A waveguide of width 4 with three bulges

x | 0 | 2 | 3 | 5 | 11 | 13 | 16 | 17 | 20 | 22 | 23
ceiling | 4 | 6 | 3 | 7 | 8 | 7 | 10 | 11 | 12 | 13 | 10
floor | 0 | 1 | −1 | 0 | 0 | 1 | 2 | 3 | 4 | 5 | 6

Two hard walls run straight between these heights, and level beyond them. Bound the eigenvalues λₙ of −∇² below the continuum.

Bounds are rounded outwards (lower ones down, upper ones up), and all levels with the potential V are rounded down. Gaps and percentages come from the printed numbers.

The continuum's edge is π²/16 = 0.6168503. A cross-section of width w costs at least V = π²/w², so the lowest level of −f″ + Vf is a lower bound. Trial states f(x) times the local transverse ground state instead see W = V + (π²(a² + ab + b²)/3 + (a − b)²/4)/w², where a and b are the floor's and ceiling's slopes. So every level of −f″ + Wf is an upper bound (Born–Huang).

x | w | a, b | Ww²
0 to 2 | 4 to 5 | 1/2, 1 | 19π²/12 + 1/16 = 15.69
2 to 3 | 5 to 4 | −2, −3 | 22π²/3 + 1/4 = 72.63
3 to 5 | 4 to 7 | 1/2, 2 | 11π²/4 + 9/16 = 27.70
5 to 11 | 7 to 8 | 0, 1/6 | 109π²/108 + 1/144 = 9.968
11 to 13 | 8 to 6 | 1/2, −1/2 | 13π²/12 + 1/4 = 10.94
13 to 16 | 6 to 8 | 1/3, 1 | 40π²/27 + 1/9 = 14.73
16 to 17 | 8 | 1, 1 | 2π² = 19.74
17 to 20 | 8 | 1/3, 1/3 | 10π²/9 = 10.97
20 to 22 | 8 | 1/2, 1/2 | 5π²/4 = 12.34
22 to 23 | 8 to 4 | 1, −3 | 10π²/3 + 4 = 36.90

At the energy edge − κ², the solution that decays on the left starts with f′/f = κ. By Sturm, a level lies lower exactly if f has a node or ends with f′/f < −κ. In unit steps, integrate with each step's least V at κ = 0.66, and with its largest W at κ = 0.59. The integration carries unrounded values.

to x | w there | least V | f′/f | largest W | f′/f
1 | 9/2 | 0.487 | 0.586 | 0.981 | 0.790
2 | 5 | 0.395 | 0.508 | 0.775 | 0.730
3 | 4 | 0.395 | 0.480 | 4.539 | 2.035
4 | 11/2 | 0.326 | 0.424 | 1.731 | 1.266
5 | 7 | 0.201 | 0.312 | 0.916 | 0.879
6 | 43/6 | 0.192 | 0.247 | 0.203 | 0.428
7 | 22/3 | 0.184 | 0.200 | 0.194 | 0.244
8 | 15/2 | 0.175 | 0.162 | 0.185 | 0.127
9 | 23/3 | 0.168 | 0.127 | 0.177 | 0.028
10 | 47/6 | 0.161 | 0.095 | 0.170 | −0.072
11 | 8 | 0.154 | 0.062 | 0.162 | −0.197
12 | 7 | 0.154 | 0.032 | 0.223 | −0.304
13 | 6 | 0.201 | 0.051 | 0.304 | −0.385
14 | 20/3 | 0.222 | 0.087 | 0.409 | −0.396
15 | 22/3 | 0.184 | 0.082 | 0.331 | −0.547
16 | 8 | 0.154 | 0.050 | 0.274 | −1.192
17 | 8 | 0.154 | 0.022 | 0.308 | node
18 | 8 | 0.154 | −0.005 | 0.171 | –
19 | 8 | 0.154 | −0.033 | 0.171 | –
20 | 8 | 0.154 | −0.062 | 0.171 | –
21 | 8 | 0.154 | −0.095 | 0.193 | –
22 | 8 | 0.154 | −0.136 | 0.193 | –
23 | 4 | 0.154 | −0.189 | 2.306 | –

The first ends above −0.66 with no node, so no level is below 0.1812. The second has a node, so λ₁ ≤ 0.2688. These and finer steps give these levels, where with V only the first is a bound:

step | levels with V | with W
1 | 0.1889, 0.2403, 0.3412, 0.4466, 0.5703 | 0.2598, 0.3112, 0.4899
1/4 | 0.1969, 0.2473, 0.3599, 0.4692, 0.5934 | 0.2481, 0.2996, 0.4643
1/32 | 0.1994, 0.2497, 0.3659, 0.4770, 0.6008 | 0.2450, 0.2968, 0.4575, 0.60988

Cutting off a lead 1.5 widths down with a Robin wall of coefficient κ leaves a tail that costs at least its threshold minus κ². So λₙ is at least the smaller of that and the cut region's n-th level, which finite elements bound by Lehmann–Goerisch. The same functions, with tails that decay at the rate κ, give upper bounds. Binding is the edge minus the upper bound.

n | κ | lower | upper | binding/edge | gap/binding
1 | 0.6172 | 0.235820 | 0.235824 | 61.8% | 0.0010%
2 | 0.5823 | 0.277668 | 0.277672 | 55.0% | 0.0012%
3 | 0.4547 | 0.410031 | 0.410041 | 33.5% | 0.0048%
4 | 0.2819 | 0.537303 | 0.537328 | 12.9% | 0.031%

Neumann cuts at x = 0 and 23 leave level 5 at or above 0.6857, so exactly four levels lie below the edge. Of the binding energies of the first four, in steps of 1/32, V gives 110%, 108%, 121% and 176%, and W gives 98%, 94%, 77% and 9%. The stepped V also has one spurious level.